One electron on the bare nuclei of C₃H₅NO₂ (SMILES CC(=O)C(N)=O)

The 11 nuclei of C₃H₅NO₂ are fixed by this idealized Z-matrix, in bohr and degrees:
C1
C2 C1 2.85
O3 C2 2.3 C1 124
C4 C2 2.9 C1 116 O3 180
N5 C4 2.6 C2 114 C1 180
O6 C4 2.3 C2 122 C1 0
H7 C1 2.05 C2 109 O3 0
H8 C1 2.05 C2 110 O3 120
H9 C1 2.05 C2 110 O3 −120
H10 N5 1.9 C4 120 C2 180
H11 N5 1.9 C4 120 C2 0
One nonrelativistic electron in ℝ³ has H = −½Δ − Σ Zᵢ/rᵢ in atomic units. We enclose the deepest levels of this ion, C₃H₅NO₂⁴⁵⁺.

Bounds are rounded outwards (lower ones down, upper ones up). Percentages come from the printed numbers.

Near a nucleus Z, the other 10 attract by Φ + U₁ + U₂ + …, where the multipole Uₗ has the angular mean square (Mₗrˡ)²/(2l+1), so M₁ is the field. Its 1s level should be near e = −Z²/2 − Φ. Distances are shown rounded, but all sums use them unrounded.
C1: Φ = 6/2.85 + 8/4.55 + 6/4.88 + 7/7.18 + 8/5.40 + 3×1/2.05 + 1/8.76 + 1/7.66 ≈ 9.257, so e ≈ −27.257. The fields, 0.74 from C2, 0.39 from O3, 0.27 from O6, 0.25 from C4 and 6 more, combine to M₁ = 1.39; M₂ = 0.261 and M₃ = 0.203.
C2: Φ = 6/2.85 + 8/2.3 + 6/2.9 + 7/4.62 + 8/4.56 + 1/4.02 + 2×1/4.04 + 1/6.39 + 1/4.83 ≈ 12.032, so e ≈ −30.032. The fields, 1.5 from O3, 0.74 from C1, 0.71 from C4, 0.39 from O6 and 6 more, combine to M₁ = 0.599; M₂ = 0.754 and M₃ = 0.384.
O3: Φ = 6/4.55 + 6/2.3 + 6/4.51 + 7/5.12 + 8/6.58 + 1/4.80 + 2×1/5.87 + 1/7.02 + 1/4.43 ≈ 8.755, so e ≈ −40.755. The fields, 1.1 from C2, 0.29 from C4, 0.29 from C1, 0.27 from N5 and 6 more, combine to M₁ = 2.03; M₂ = 0.585 and M₃ = 0.220.
C4: Φ = 6/4.88 + 6/2.9 + 8/4.51 + 7/2.6 + 8/2.3 + 1/6.60 + 2×1/5.36 + 2×1/3.91 ≈ 12.278, so e ≈ −30.278. The fields, 1.5 from O6, 1.0 from N5, 0.71 from C2, 0.39 from O3 and 6 more, combine to M₁ = 0.255; M₂ = 0.812 and M₃ = 0.423.
N5: Φ = 6/7.18 + 6/4.62 + 8/5.12 + 6/2.6 + 8/4.33 + 1/8.63 + 2×1/7.76 + 2×1/1.9 ≈ 9.280, so e ≈ −33.780. The fields, 0.89 from C4, 0.43 from O6, 0.30 from O3, 0.28 from C2 and 6 more, combine to M₁ = 1.55; M₂ = 0.493 and M₃ = 0.225.
O6: Φ = 6/5.40 + 6/4.56 + 8/6.58 + 6/2.3 + 7/4.33 + 1/7.41 + 2×1/5.36 + 1/4.84 + 1/6.001 ≈ 8.750, so e ≈ −40.750. The fields, 1.1 from C4, 0.37 from N5, 0.29 from C2, 0.21 from C1 and 6 more, combine to M₁ = 2.05; M₂ = 0.601 and M₃ = 0.224.

Cutting space into disjoint balls and their exterior, with Neumann conditions, lowers every level. For a nucleus alone in a ball of radius d, the slopes of hydrogen's regular s and p solutions at Zd give floors, in units of Z²: O (d = 0.9) has its first two levels above −0.501×64 and −0.167×64; N (d = 0.8) has its first two levels above −0.503×49 and −0.181×49; C (d = 0.8) has its first two levels above −0.509×36 and −0.193×36; H (d = 0.6) has no level under −2.557. In C4's ball the others attract by at most Σ Z/(distance − 0.8) ≈ 6/4.08 + 6/2.1 + 8/3.71 + 7/1.8 + 8/1.5 + 1/5.80 + 2×1/4.56 + 2×1/3.11, which rounds up to 17.0. The exterior's potential is harmonic, so it is lowest on some ball's surface. For each ball, here are that attraction, the floors under its first two levels, and the floor under the potential on its surface.
ball | others | first | second | surface
C1 | 12.1 | −30.5 | −19.1 | −19.6
C2 | 16.5 | −34.9 | −23.5 | −24.0
O3, O6 | 11.8 | −43.9 | −22.5 | −20.7
C4 | 17.0 | −35.4 | −24.0 | −24.5
N5 | 12.2 | −36.9 | −21.1 | −21.0
H11 (the worst H) | 13.8 | −16.4 | – | −15.5
So at most 6 levels lie under ρ = −24.5, set by C4's surface, and the ground energy is at least −43.9, against −1058 for the united atom.

With that count, Temple's lower bound lies about σ²/(−24.5 − e) under the energy of a trial function with variance σ². A plain 1s has σ² ≈ M₁²/Z² + 9M₂²/2Z⁴ + 45M₃²/Z⁶. The factor 1 + Σ Uₗ(1/(lZ²) + r/((l+1)Z)), over l ≤ L, cancels those multipoles and gains about 9M₁²/4Z⁴ + 15M₂²/2Z⁶ + 525M₃²/8Z⁸.
C1: σ² ≈ 1.39²/36 + 0.261²/288 + 0.203²/1037 ≈ 0.054, and with every remainder bounded it is at most 0.055, costing 0.055/2.76 = 0.020. Polarizing gains 0.0034 + 1.1×10⁻⁵ + 1.6×10⁻⁶, and leaves σ² ≤ 0.00061, 0.00017, 0.00012 for L = 1, 2, 3.
C2: σ² ≈ 0.599²/36 + 0.754²/288 + 0.384²/1037 ≈ 0.012, and with every remainder bounded it is at most 0.013, costing 0.013/5.53 = 0.0024. Polarizing gains 0.00062 + 9.1×10⁻⁵ + 5.8×10⁻⁶, and leaves σ² ≤ 0.0023, 0.00022, 3.3×10⁻⁵ for L = 1, 2, 3.
O3: σ² ≈ 2.03²/64 + 0.585²/910 + 0.220²/5825 ≈ 0.065, and with every remainder bounded it is at most 0.065, costing 0.065/16.3 = 0.0040. Polarizing gains 0.0023 + 9.8×10⁻⁶ + 1.9×10⁻⁷, and leaves σ² ≤ 0.00058, 5.4×10⁻⁵, 4.2×10⁻⁵ for L = 1, 2, 3.
C4: σ² ≈ 0.255²/36 + 0.812²/288 + 0.423²/1037 ≈ 0.0043, and with every remainder bounded it is at most 0.0045, costing 0.0045/5.78 = 0.00078. Polarizing gains 0.00011 + 0.00011 + 7.0×10⁻⁶, and leaves σ² ≤ 0.0027, 0.00024, 2.8×10⁻⁵ for L = 1, 2, 3.
N5: σ² ≈ 1.55²/49 + 0.493²/534 + 0.225²/2614 ≈ 0.050, and with every remainder bounded it is at most 0.050, costing 0.050/9.28 = 0.0054. Polarizing gains 0.0023 + 1.5×10⁻⁵ + 5.8×10⁻⁷, and leaves σ² ≤ 0.00069, 7.4×10⁻⁵, 4.8×10⁻⁵ for L = 1, 2, 3.
O6: σ² ≈ 2.05²/64 + 0.601²/910 + 0.224²/5825 ≈ 0.066, and with every remainder bounded it is at most 0.067, costing 0.067/16.3 = 0.0041. Polarizing gains 0.0023 + 1.0×10⁻⁵ + 2.0×10⁻⁷, and leaves σ² ≤ 0.00062, 5.7×10⁻⁵, 4.4×10⁻⁵ for L = 1, 2, 3.

Lehmann's method treats the 6 functions together: if (H−λ)(H−ρ) is negative on the span of m of them, m levels lie between λ and ρ. Terms between sites are bounded by Cauchy–Schwarz. This and Ritz's upper bounds take 0.9 s of interval arithmetic. The table has each level's enclosure without polarization, its widths before rounding as L grows, and the best enclosure.
level | near | L=0 | widths at L=1, 2, 3 | best | width/Φ
1 | O3 | [−40.7592, −40.7551] | 4×10⁻⁵, 3×10⁻⁶, 2×10⁻⁶ | [−40.757448, −40.757445] | 3×10⁻⁵%
2 | O6 | [−40.7542, −40.7500] | 4×10⁻⁵, 3×10⁻⁶, 2×10⁻⁶ | [−40.752419, −40.752416] | 3×10⁻⁵%
3 | N5 | [−33.7855, −33.7800] | 7×10⁻⁵, 7×10⁻⁶, 5×10⁻⁶ | [−33.782368, −33.782362] | 6×10⁻⁵%
4 | C4 | [−30.27895, −30.27817] | 0.0005, 4×10⁻⁵, 8×10⁻⁶ | [−30.278414, −30.278404] | 8×10⁻⁵%
5 | C2 | [−30.0342, −30.0319] | 0.0004, 4×10⁻⁵, 9×10⁻⁶ | [−30.032649, −30.032639] | 8×10⁻⁵%
6 | C1 | [−27.277, −27.256] | 0.0002, 6×10⁻⁵, 4×10⁻⁵ | [−27.26007, −27.26002] | 0.0005%

The O levels spread over at least 0.00502, from O3 up to O6. The C levels spread over at least 3.01, from C4 up to C1. To more digits C1's e is in [−27.2566436, −27.2566435], so level 6 lies between 0.00337 and 0.00343 below it. The balls' −43.9 was 7.7% too low.